Resonant atoms and molecules on the chain of linked triangles at filling 1

Each site of the infinite chain of linked triangles (each triangle has a base AA and a tip B, and a link joins each base to the next) holds any number of atoms a and molecules b, with n = n_a + 2n_b. An A site (2/3 of all) has 1 tip bond, 1 base bond and 1 link bond, and a B site has 2 tip bonds.
H = −Σ_tip K_ij − 3 Σ_base K_ij − ½ Σ_link K_ij + Σ u_i, with K_ij = a_i†a_j + ½b_i†b_j + h.c. and u = 4n(n − 1) − 4n_b − 2(b†a² + h.c.).
Bound e, the lowest energy per site at mean density ⟨n⟩ = 1.

Bounds and percentage ranges are rounded outwards (lower ends down, upper ends up). Gaps and other percentages come from the printed numbers.

Anderson's bound writes H as a sum of overlapping cluster Hamiltonians h, each at least its lowest level. A chemical potential handles the density: replacing u by v = u − 1.4n shifts e by −1.4. Each h conserves N = Σ n, so small N can be diagonalized (levels at or near the minimum are rounded down, to certified floors). For the tail of large N, h is bounded by a sum of one-site floors, since ±K_ij ≤ n_i + n_j, and b†a² + h.c. ≤ 4n_b + ¼n_a(n_a − 1) gives u ≥ −(19/2)n + (7/2)n².
A tip bond, from A to B, has h = −K₁₂ + (2/9)v₁ + ½v₂. On |0, b⟩, |0, a²⟩, |b, 0⟩, |a, a⟩, |a², 0⟩ it is [0.6, −√2, −1/2, 0, 0; −√2, 2.6, 0, −√2, 0; −1/2, 0, 4/15, 0, −(4/9)√2; 0, −√2, 0, −91/90, −√2; 0, 0, −(4/9)√2, −√2, 52/45]. For N = 0…7 the lowest levels are 0, −1.524, −2.1658, −1.918, −0.874, 1.526, 5.156, 9.984. For whole n the floor is (7/9)n² − (154/45)n ≥ 5n − 68/3 on A and 1.75n² − 6.45n ≥ 5n − 18.6 on B, so h ≥ 5N − 619/15, which is at least −1.2667 from N = 8 on.
A base bond has h = −3K₁₂ + (2/3)(v₁ + v₂). On |b, 0⟩, |a, a⟩, |a², 0⟩ (symmetrized) it is [−0.7, 0, −(4/3)√2; 0, −28/15, −6; −(4/3)√2, −6, 52/15]. For N = 0…5 the lowest levels are 0, −3.933, −5.9735, −5.935, −3.806, 0.894, and none is below 8.056 from there to N = 8. For whole n the floor is (7/3)n² − (154/15)n ≥ 10n − 656/15 on each end, so h ≥ 10N − 1312/15, which is at least 2.5333 from N = 9 on.
A link bond has 1/6 times the h of a base bond.
So e ≥ 1.4 + 2/3 × (−2.1658) + 1/3 × (−5.9735) + 1/3 × (−0.9956) ≥ −2.367.

For the star of bonds around an A site, let h be 0.63u − 0.56n at the centre, plus 0.5u − 0.46n − K for its tip neighbour, plus 0.31u − 0.18n − 1.5K for its base neighbour, plus 0.06u − 0.18n − 0.25K for its link neighbour. For N = 0…7 the lowest levels are 0, −2.242, −3.539, −4.15, −4.4097, −4.406, −4.127, −3.535, and none is below −2.650 from there to N = 18. For whole n the floor is 2.205n² − 9.295n ≥ 3n − 17.04 on the centre, 1.75n² − 6.21n ≥ 3n − 11.88 on one tip, 1.085n² − 4.625n ≥ 3n − 13.14 on one tip and 0.21n² − n ≥ 3n − 19 on one tip, so h ≥ 3N − 61.06, which is at least −4.06 from N = 19 on. The stars add up to H with u replaced by u − 0.92n, so e ≥ 0.92 + 2/3 × (−4.4097) ≥ −2.020.

Trial states bound e from above. The best Gutzwiller product of one-site states that was found has probabilities P(0), P(1), … ≈ 0.206, 0.552, 0.221, 0.020, 0.001, <0.001, … with |⟨a⟩| = 0.90 and |⟨b⟩| = 0.14 on A, and 0.242, 0.633, 0.122, 0.003, <0.001, … with |⟨a⟩| = 0.75 and |⟨b⟩| = 0.12 on B. From its unrounded amplitudes, on-site energy 1.2431 and hopping −2.8409 give e ≤ −1.597. Products of clusters of 2 and 1 sites, holding all the base bonds, give −1.743. Matrix-product states of bond dimension 2, 4, 8 and 12 give −1.830, −1.907, −1.915 and −1.917.

In the table, a cluster's bonds first have equal weights within a class, each with its share of its ends. Then each u, n and bond gets its own weight. The chemical potential is optimized for every entry. Sectors up to the listed N (lower for a row's smaller clusters) are certified one by one, on symmetric states, which hold the lowest level by Perron–Frobenius. A star's rim is the bonds among its tips. An asterisk means that the tail's floor is reached, so a higher N could do better. Gaps from the reweighted bounds to −1.917 are relative to T = 2.96, the size of the hopping energy in the matrix-product state.
clusters | sites | N ≤ | states in the largest sector | e ≥ (equal) | e ≥ (reweighted) | gap | seconds
bonds | 2, 2, 2 | 18 | 385 | −2.367 | −2.362 | 15% | 0.7
pairs of adjacent bonds of one class + base bonds + link bonds | 3, 2, 2 | 14 | 1124 | −2.245 | −2.244 | 11% | 0.5
triangles + link bonds | 3, 2 | 14 | 1124 | −2.144 | −2.144 | 7.7% | 0.4
stars | 4, 3 | 18 | 53482 | −2.064 | −2.020* | 3.5% | 19
stars with their rims | 4, 3 | 18 | 53482 | −2.056 | −2.012* | 3.2% | 27

For the stars with their rims, leaving the weights of n, of u or of the bonds unoptimized gives −2.027, −2.052 or −2.049. With all weights free, also making equivalent sites agree on every P(n) up to n = 4 gives −1.992. Thus −1.992 ≤ e ≤ −1.917, and the Gutzwiller bound is too high by 10% to 14% of T.

With the hopping scaled by s, using reweighted triangles + link bonds:
s | e ≥ | Gutzwiller e ≤
1/4 | −0.206 | −0.020
1/2 | −0.720 | −0.376
3/4 | −1.388 | −0.930
5/4 | −2.959 | −2.341
3/2 | −3.815 | −3.137
2 | −5.608 | −4.833
As e is concave in s, the true hopping energy at s = 1 is at least (−5.608 + 1.917)/1 = −3.691 and at most (−1.917 + 0.72)/0.5 = −2.394.